The saturation field of a spin-(1, ½) Heisenberg strip with two sites, two triangles and four squares per cell

Each cell n ∈ ℤ has spins aₙ and bₙ of lengths 1 and ½ (ħ = 1), and

H = H₀ − h Sᶻ_total, with H₀ = Σₙ [aₙ·bₙ + bₙ·aₙ₊₂ + aₙ·aₙ₊₁ + aₙ·aₙ₊₂ + bₙ·bₙ₊₁].

Bracket h_sat, the least h at which the polarized state is a ground state.

Upper bounds are rounded up.

The polarized state has ⟨H₀⟩ = 2 × 1/2 + 2 × 1 + 1/4 = 3.25 per cell. A magnon (one spin lowered by a step) of momentum k costs an eigenvalue of h + T, where the Hermitian matrix T has

T_aa = −5 + 2 cos k + 2 cos 2k, T_bb = −3 + cos k, T_ab = 0.5√2 (1 + e^(−2ik)).

With u = cos k, det(h + T) = h² + 4u²h + 3uh − 10h + 4u³ − 12u² − 13u + 21. This is h(h − 3) at k = 0 and (h − 6)(h − 3) at k = π. Over all k, the largest root in h occurs at k ≈ 0.593π. Below it a magnon lowers the energy, so h_sat ≥ h₁ ≈ 7.28572.

For each spin let ν = s − Sᶻ and β = S⁺/√(2s). Then, summing the quadratic form over sites, H = const + β†(h + T)β + V, with

V = Σₙ [ν(aₙ)ν(bₙ) + ν(bₙ)ν(aₙ₊₂) + ν(aₙ)ν(aₙ₊₁) + ν(aₙ)ν(aₙ₊₂) + ν(bₙ)ν(bₙ₊₁) + (h − 5) ν(aₙ)(ν(aₙ) − 1)/2].

Every part is nonnegative at h₁, so h_sat = h₁ exactly.

For comparison, H is the sum of the translates of

K = (1/2) (a₁·b₁ + a₂·b₂ + a₁·a₂ + a₂·a₃) + b₁·a₃ + a₁·a₃ + b₁·b₂ − h[(1/3) (aᶻ₁ + aᶻ₂ + aᶻ₃) + (1/2) (bᶻ₁ + bᶻ₂)],

whose polarized state lies below all its states with 1, 2, 3 and 4 magnons beyond h ≈ 8.793, 7.357, 5.605 and 4.498 respectively (no larger number needs more than the highest of these), so h_sat ≤ 8.793. Adding to K the best terms that cancel between translates gives 7.28573.

With coupling g on bₙ·bₙ₊₁, the cluster b₁…a₄ confirms each h₁ as h_sat to 0.00001:

g | h₁ | reached at
−1 | 7.2707 | k ≈ 0.587π
0.25 | 7.2780 | k ≈ 0.590π
0.5 | 7.2802 | k ≈ 0.591π
1.5 | 7.2939 | k ≈ 0.596π
2 | 7.3072 | k ≈ 0.602π
3 | (13 + √17)/2 ≈ 8.5616 | k = π